Temple and Schur bounds for Ni₄Gd as a square pyramid

Sites 1, 2, 3, 4 are Ni²⁺ (s = 1); site 5 is Gd³⁺ (s = 7/2). H = Σ J Sᵢ·Sⱼ over 8 bonds (model values, cm⁻¹):
J = 10 on 1–2, 1–4, 3–4
J = 9 on 2–3
J = −1 on 1–5, 2–5, 3–5, 4–5
Bound E(S), the lowest energy of total spin S, and find the ground state's spin.

Bounds are rounded outwards (lower ones down, upper ones up), and the squared elements w and the terms of Schur's sum are rounded up. Errors and differences come from the printed numbers.

With S(…) summing spins, H is H₀ = 10 S(1,3)·S(2,4) − S(1,2,3,4)·S₅ plus V = −S₂·S₃. If S(1,3), S(2,4) and S(1,2,3,4) have spins a, b and c, H₀ has Kambe's levels ε = −5 a(a+1) − 5 b(b+1) + 5.5 c(c+1) − 0.5 S(S+1) + 7.875. Also −S₂·S₃ ≥ −1×1 = −1.

By Weyl, a sector's nth level is at least its nth ε − 1; ρ is this bound for n = 2. Its first Kambe state has ⟨H⟩ = η ≥ E, where each bond of V adds J × projection factors × the dot product of the groups it joins. V's squared elements w to other states follow from 6j symbols, and only nonzero ones are listed. Temple gives E ≥ η − Σw/(ρ − η) if η < ρ. The Schur complement gives E ≥ L if L < ρ and Σ w/(ε − 1 − L) ≤ η − L.

S = 7/2, 19 multiplets: (a, b, c) = (2, 2, 0) at ε = −60, (2, 2, 1) at −49, (1, 2, 1) at −29, (2, 1, 1) at −29, …
  η = −60 − 1×(1/2)×(1/2)×(−6) = −58.5, and ρ = −50.
  To (1, 1, 0) at −20: w < 0.41667
  Temple: E ≥ −58.5 − 0.41667/8.5 ≥ −58.5491.
  Schur: L = −58.51111 works, as 0.41667/37.51111 ≤ 0.011108 ≤ 0.01111.

S = 9/2, 16 multiplets: (a, b, c) = (2, 2, 1) at ε = −53.5, (1, 2, 1) at −33.5, (2, 1, 1) at −33.5, (2, 2, 2) at −31.5, …
  η = −53.5 − 1×(1/2)×(1/2)×(−5) = −52.25, and ρ = −34.5.
  To (1, 2, 1) at −33.5: w = 3/16 = 0.1875
  To (2, 1, 1) at −33.5: w = 3/16 = 0.1875
  To (1, 1, 1) at −13.5: w = 5/16 = 0.3125
  Temple: E ≥ −52.25 − 0.6875/17.75 ≥ −52.2888.
  Schur: L = −52.2794 works, as 0.1875/17.7794 + 0.1875/17.7794 + 0.3125/37.7794 ≤ 0.01055 + 0.01055 + 0.00828 = 0.02938 ≤ 0.0294.

Diagonalization certifies −58.5106871 ≤ E(7/2) ≤ −58.5106870. Errors from that upper end, relative to η − E ≈ −58.5 + 58.510687 = 0.010687, with Schur and Ritz keeping the lowest Kambe states exactly:
  Weyl: ≥ −61 (23293%)
  Temple: ≥ −58.5491 (359%)
  1 to 5 states: ≥ −58.51111 (4.0%), ≤ −58.5 (100%)
  9 states: ≥ −58.5106872 (<0.01%), ≤ −58.5106808 (0.058%)

For other spins Weyl gives E(5/2) ≥ −46.5 from (2, 2, 1), E(11/2) ≥ −38 from (2, 2, 2), E(3/2) ≥ −22 from (2, 2, 2), and no less for the rest. So S = 7/2 is lowest, by between −52.2794 + 58.510687 = 6.231287 and −52.25 + 58.5106871 = 6.2606871 cm⁻¹.